Certifying the spin gap of a 3×3 torus in the extended Hubbard model

The nine sites have one orbital each, and the 18 bonds are 1–2–3, 4–5–6, 7–8–9, 1–3, 1–4, 1–7, 2–5, 2–8, 3–6, 3–9, 4–6, 4–7, 5–8, 6–9 and 7–9. The Hamiltonian is H = −t Σ hᵢⱼ + U Σ nᵢ↑nᵢ↓ + V Σ (nᵢ − 1)(nⱼ − 1), where hᵢⱼ = Σσ (c†ᵢσ cⱼσ + h.c.) hops along a bond. Here t = 1, U = 2 and V = 0.5 on the bonds, so energies are in units of t.

For nine electrons in this finite lattice model, E(S) is the lowest energy with total spin S. Which spin lies lowest, and by how much?

Bounds are rounded outwards (lower ones down, upper ones up, after a tiny safety margin that can shift even round values). Gaps and percentages come from the rounded numbers.

The one-electron levels are −4, −1 (four times) and 2 (four times), so nine free electrons leave an open shell, with seven in the four orbitals at −1. The odd ring on sites 7, 8 and 9 puts the graph outside Lieb's theorem. The table has the first four of the five possible spins.

S | multiplets | free electrons | E(S) ≤ (numerical eigenvector)
1/2 | 8,820 | −15.00 | −11.762
3/2 | 5,760 | −12.00 | −9.418
5/2 | 1,215 | −9.00 | −7.026
7/2 | 80 | −6.00 | −4.544

The trial states suggest Δ = E(3/2) − E(1/2) ≈ 2.344, but a positive lower bound on Δ needs a lower bound on E(3/2) above −11.762. We minimize ⟨H⟩ over moments for which ⟨A†B⟩ is a positive semidefinite matrix, and verify the dual solution in interval arithmetic. The sector enters as ⟨A†Z⟩ = 0 for Z = Σnᵢ − 9 and the total Sᶻ − S and S⁺, which annihilate a multiplet's top state. Moments are averaged over the 72 permutations of the sites that preserve H. Rung 0 draws A and B from 1, cᵢσ, nᵢ, nᵢ↑nᵢ↓, cᵢ↑cᵢ↓ and the spins Sᵢ, and each later rung adds a family, all together with adjoints, spin-rotated images and i ↔ j.

rung | added | moments | seconds | E(1/2) ≥ | E(3/2) ≥ | Δ ≥ | Δ ≤
0 | – | 23 and 23 | 0.1 | −15.001 | −12.001 | −0.239 | 5.583
1 | nᵢ↓cᵢ↑ on the 9 sites | 31 and 31 | 0.1 | −13.103 | −10.886 | 0.876 | 3.685
2 | c†c and cc on all 36 pairs (the D, Q and G conditions) | 123 and 123 | 1.4 | −12.003 | −9.620 | 2.142 | 2.585
3 | Sᶻᵢcⱼ↑ + S⁻ᵢcⱼ↓ on the 18 bonds | 154 and 154 | 1.1 | −11.992 | −9.614 | 2.148 | 2.574
4 | nᵢcⱼ↑ on the 18 bonds | 209 and 209 | 1.7 | −11.937 | −9.579 | 2.183 | 2.519
5 | c†ⱼ↓cᵢ↑cᵢ↓ on the 18 bonds | 283 and 283 | 3.2 | −11.924 | −9.574 | 2.188 | 2.506
6 | Sᶻᵢcₖ↑ + S⁻ᵢcₖ↓ on the 18 pairs i, k two bonds apart | 376 and 376 | 7.4 | −11.862 | −9.560 | 2.202 | 2.444

Rung 1 is the first to prove Δ > 0, and the last bracket is 10% as wide as the expected gap. For the other spins, rung 0 without the condition on S⁺ gives E(S) ≥ −9.001 for all S ≥ 5/2. So the ground state is a doublet, and these bounds put every other spin at least 2.202 higher. The differences of each rung's two lower bounds, 2.217, 2.383, 2.378, 2.358, 2.350 and 2.302 from rung 1 on, are only estimates. At rung 6, a rotation-invariant mixture with only ⟨S²⟩ ≥ 15/4 has 177 moments and gives E(3/2) ≥ −10.815, a loss of 1.255. Keeping Sᶻ = 3/2 but dropping the condition on S⁺ gives −9.561, a loss of 0.001.

Some uncertified moments at rung 6, beside the symmetry-averaged trial states', are:

moment | S = 1/2, optimum | S = 1/2, trial | S = 3/2, optimum | S = 3/2, trial
⟨Sᶻ₁⟩ | 0.056 | 0.056 | 0.167 | 0.167
⟨h₁₂⟩ | 0.814 | 0.817 | 0.647 | 0.656
electrons per orbital at −4.000 | 1.992 | 1.991 | 1.974 | 1.991
electrons per orbital at −1.000 | 1.725 | 1.730 | 1.484 | 1.489
electrons per orbital at 2.000 | 0.027 | 0.022 | 0.272 | 0.264

For other values of V the first rungs give these lower bounds on Δ.

V | E(1/2) ≤ | E(3/2) ≤ | difference | rung 1 | rung 2 | rung 3 | rung 4 | rung 5 | rung 6
0 | −10.981 | −8.778 | 2.203 | 1.104 | 1.937 | 1.964 | 1.974 | 1.980 | 2.008
0.25 | −11.349 | −9.084 | 2.265 | 0.978 | 2.038 | 2.050 | 2.076 | 2.080 | 2.104
1 | −12.746 | −10.191 | 2.555 | 0.745 | 2.346 | 2.346 | 2.401 | 2.404 | 2.404
2 | −15.518 | −13.193 | 2.325 | −2.174 | 1.417 | 1.419 | 1.440 | 1.444 | 1.453